Order of two Bloch levels at k = (0, 0, 1) in a body-centred tetragonal lattice with space group I4₁/amd

A particle in the infinite continuum has H = −∇² + V, with

V = C₁ − 0.6 C₂
C₁ = cos x cos z − sin y sin z
C₂ = cos x cos 3z + sin y sin 3z

The coordinates are the phases bᵢ·r of the conventional cell's reciprocal basis, so ∇² = ∂x² + ∂y² + 0.75∂z², with energies in units of ħ²b₁²/2m. Reciprocal vectors G = (h, j, l) have integer entries with h + j + l even, and |G|² = h² + j² + 0.75l².

At Bloch vector k = (0, 0, 1), sector A is even under (x, y, z) → (−x, y, z), and odd under (x, −y + π, z) and (−x, y + π, −z). Sector B is even under (−x, y, z), and odd under (−y + π/2, −x + π/2, −z + 3π/2). Bound their lowest levels, E_A and E_B, and Δ = E_B − E_A.

Bounds are rounded outwards (lower ones down, upper ones up). Percentages and bounds on Δ come from the printed numbers.

Term by term V ≥ −(1×2 + 0.6×2) = −3.2, and subdividing the cell proves V ≥ v = −2.27.

Sector A has symmetrized waves of kinetic energy 1, 2.75, 4, …, of which twelve are needed.

function | kinetic energy t | mean square
f₁ = cos y | 1 | 1/2
f₂ = cos x cos y cos z | 2.75 | 1/8
f₃ = cos y cos 2z | 4 | 1/4
f₄ = sin 2y sin z | 4.75 | 1/4
f₅ = cos 2x cos y | 5 | 1/4
f₆ = cos 2x cos y cos 2z | 8 | 1/8
f₇ = cos x sin 2y sin 2z | 8 | 1/8
f₈ = cos x cos y cos 3z | 8.75 | 1/8
f₉ = sin 2y sin 3z | 10.75 | 1/4
f₁₀ = cos y cos 4z | 13 | 1/4
f₁₁ = cos 2x cos y cos 4z | 17 | 1/8
f₁₂ = cos x sin 2y sin 4z | 17 | 1/8

C₁f₁ = f₂ − (1/2) f₄
C₂f₁ = f₈ + (1/2) f₉
Vf₁ = f₂ − 0.5 f₄ − 0.6 f₈ − 0.3 f₉
C₁f₂ = (1/4) f₁ + (1/4) f₃ + (1/4) f₅ + (1/4) f₆ − (1/4) f₇
C₂f₂ = (1/4) f₃ + (1/4) f₆ + (1/4) f₇ + (1/4) f₁₀ + (1/4) f₁₁ + (1/4) f₁₂
Vf₂ = 0.25 f₁ + 0.1 f₃ + 0.25 f₅ + 0.1 f₆ − 0.4 f₇ − 0.15 f₁₀ − 0.15 f₁₁ − 0.15 f₁₂

So f₁ has energy θ = 1, and squared couplings (after normalization) w₂ = 1²/4 = 0.25, w₄ = 0.5²/2 = 0.125, w₈ = 0.6²/4 = 0.09 and w₉ = 0.3²/2 = 0.045. Orthogonal to f₁ and f₂, H ≥ t + v ≥ 4 − 2.27 = 1.73. So E = 0.77 is a lower bound if the Schur complement of H − E on f₁ and f₂ is nonnegative. Each other function lowers that by at most the product of its couplings over t + v − E, which leaves 1/2 × [[a, b], [b, c]], with
a = 0.23 − 0.125/1.71 − 0.09/5.71 − 0.045/7.71 ≥ 0.1353
c = 0.495 − 0.005/0.96 − 0.03125/1.96 − 0.0425/4.96 − 0.01125/9.96 − 0.01125/13.96 ≥ 0.4633
b = 0.25
As a > 0 and ac ≥ b², E_A ≥ 0.77. From above, f₁ + u f₂ has energy (1 + 0.5 u + 0.6875 u²)/(1 + 0.25 u²), and u = −0.53 gives E_A ≤ 0.868.

Sector B starts at t = 0.75, 1, 2.75, …, of which eleven are needed.

function | t | mean square
g₁ = cos z + sin z | 0.75 | 1
g₂ = cos x − sin y | 1 | 1
g₃ = cos x sin y cos z + cos x sin y sin z | 2.75 | 1/4
g₄ = cos x cos 2z + sin y cos 2z | 4 | 1/2
g₅ = cos x sin 2z − sin y sin 2z | 4 | 1/2
g₆ = cos 2x cos z − cos 2y sin z | 4.75 | 1/2
g₇ = cos 3z − sin 3z | 6.75 | 1
g₈ = cos x sin y cos 3z − cos x sin y sin 3z | 8.75 | 1/4
g₉ = cos 2x cos 3z + cos 2y sin 3z | 10.75 | 1/2
g₁₀ = cos x cos 4z − sin y cos 4z | 13 | 1/2
g₁₁ = cos x sin 4z + sin y sin 4z | 13 | 1/2

C₁g₁ = (1/2) g₂ + (1/2) g₄ + (1/2) g₅
C₂g₁ = (1/2) g₄ − (1/2) g₅ + (1/2) g₁₀ + (1/2) g₁₁
Vg₁ = 0.5 g₂ + 0.2 g₄ + 0.8 g₅ − 0.3 g₁₀ − 0.3 g₁₁
C₁g₂ = (1/2) g₁ − g₃ + (1/2) g₆
C₂g₂ = (1/2) g₇ − g₈ + (1/2) g₉
Vg₂ = 0.5 g₁ − g₃ + 0.5 g₆ − 0.3 g₇ + 0.6 g₈ − 0.3 g₉

Here θ = 0.75, and w₂ = 0.5² = 0.25, w₄ = 0.2²/2 = 0.02, w₅ = 0.8²/2 = 0.32, w₁₀ = 0.3²/2 = 0.045 and w₁₁ = 0.3²/2 = 0.045. Keeping g₁ and g₂, with E = −0.03 below 2.75 − 2.27:
a = 0.78 − 0.34/1.76 − 0.09/10.76 ≥ 0.578
c = 1.03 − 0.25/0.51 − 0.125/2.51 − 0.09/4.51 − 0.09/6.51 − 0.045/8.51 ≥ 0.45
b = 0.5
As a > 0 and ac ≥ b², E_B ≥ −0.03. From above, g₁ + u g₂ has energy (0.75 + u + u²)/(1 + u²), and u = −0.78 gives E_B ≤ 0.36.

So far −0.898 ≤ Δ ≤ −0.41, which already puts B lower. Now let P project on a sector's n functions of least kinetic energy, listed above or not. Ritz's upper bound ignores the rest. Schur's lower bound keeps the couplings to them, but lowers V to −2.27 among them. Aronszajn's lowers W = V + 2.27 ≥ 0 to WP(PWP)⁻¹PW, and also bounds the second level, which Temple's inequality needs.

sector | n | Ritz (upper) | Schur | Aronszajn | Temple | (upper − best lower)/splitting | time
A | 1 | 1.00 | 0.15 | 0.24 | −1.21 | 126% | 4 ms
A | 3 | 0.867 | 0.771 | 0.776 | 0.695 | 15% | 4 ms
A | 7 | 0.832 | 0.809 | 0.810 | 0.759 | 3.6% | 4 ms
A | 16 | 0.81537 | 0.81511 | 0.81512 | 0.81353 | 0.041% | 4 ms
A | 39 | 0.8151552 | 0.8151474 | 0.8151475 | 0.8150452 | 0.0013% | 7 ms
B | 1 | 0.75 | −1.40 | −1.29 | no bound | 337% | 2 ms
B | 3 | 0.32 | 0.10 | 0.13 | −0.27 | 31% | 2 ms
B | 7 | 0.235 | 0.202 | 0.204 | 0.032 | 5.1% | 2 ms
B | 18 | 0.2160 | 0.2093 | 0.2095 | 0.1459 | 1.1% | 4 ms
B | 40 | 0.210515 | 0.210457 | 0.210458 | 0.209286 | 0.0094% | 5 ms
B | 89 | 0.2104635 | 0.2104619 | 0.2104620 | 0.2104120 | 0.00025% | 14 ms

Hence −0.6046932 ≤ Δ ≤ −0.6046840, and B is lower. Among all the levels at this k (uncertified), E_A is shared by bands 3 and 4 and E_B is shared by bands 1 and 2.

First-order perturbation theory gives Δ = −0.25. Second order gives 1 − 0.25/1.75 − 0.125/3.75 − 0.09/7.75 − 0.045/9.75 ≈ 0.80758 for A, which is provably too low, by about 1.3% of |Δ|. For B it gives 0.75 − 0.25/0.25 − 0.34/3.25 − 0.09/12.25 ≈ −0.36196, which is provably too low, by about 95% of |Δ|.

Against E_A ≈ 0.81515, at n = 7 the Ritz value, 0.83182, is 0.01667 too high and the Schur bound, 0.80951, is 0.00564 too low. The omitted part of the state has mean kinetic energy 9.4 and mean potential −0.2 (uncertified), where the bound assumes −2.27. Giving every omitted function the least of their kinetic energies, 8.75, makes the Schur bound 0.80678, which multiplies its error by 1.5. Using the floor −3.2 instead makes the Schur bound 0.80552, which multiplies its error by 1.7.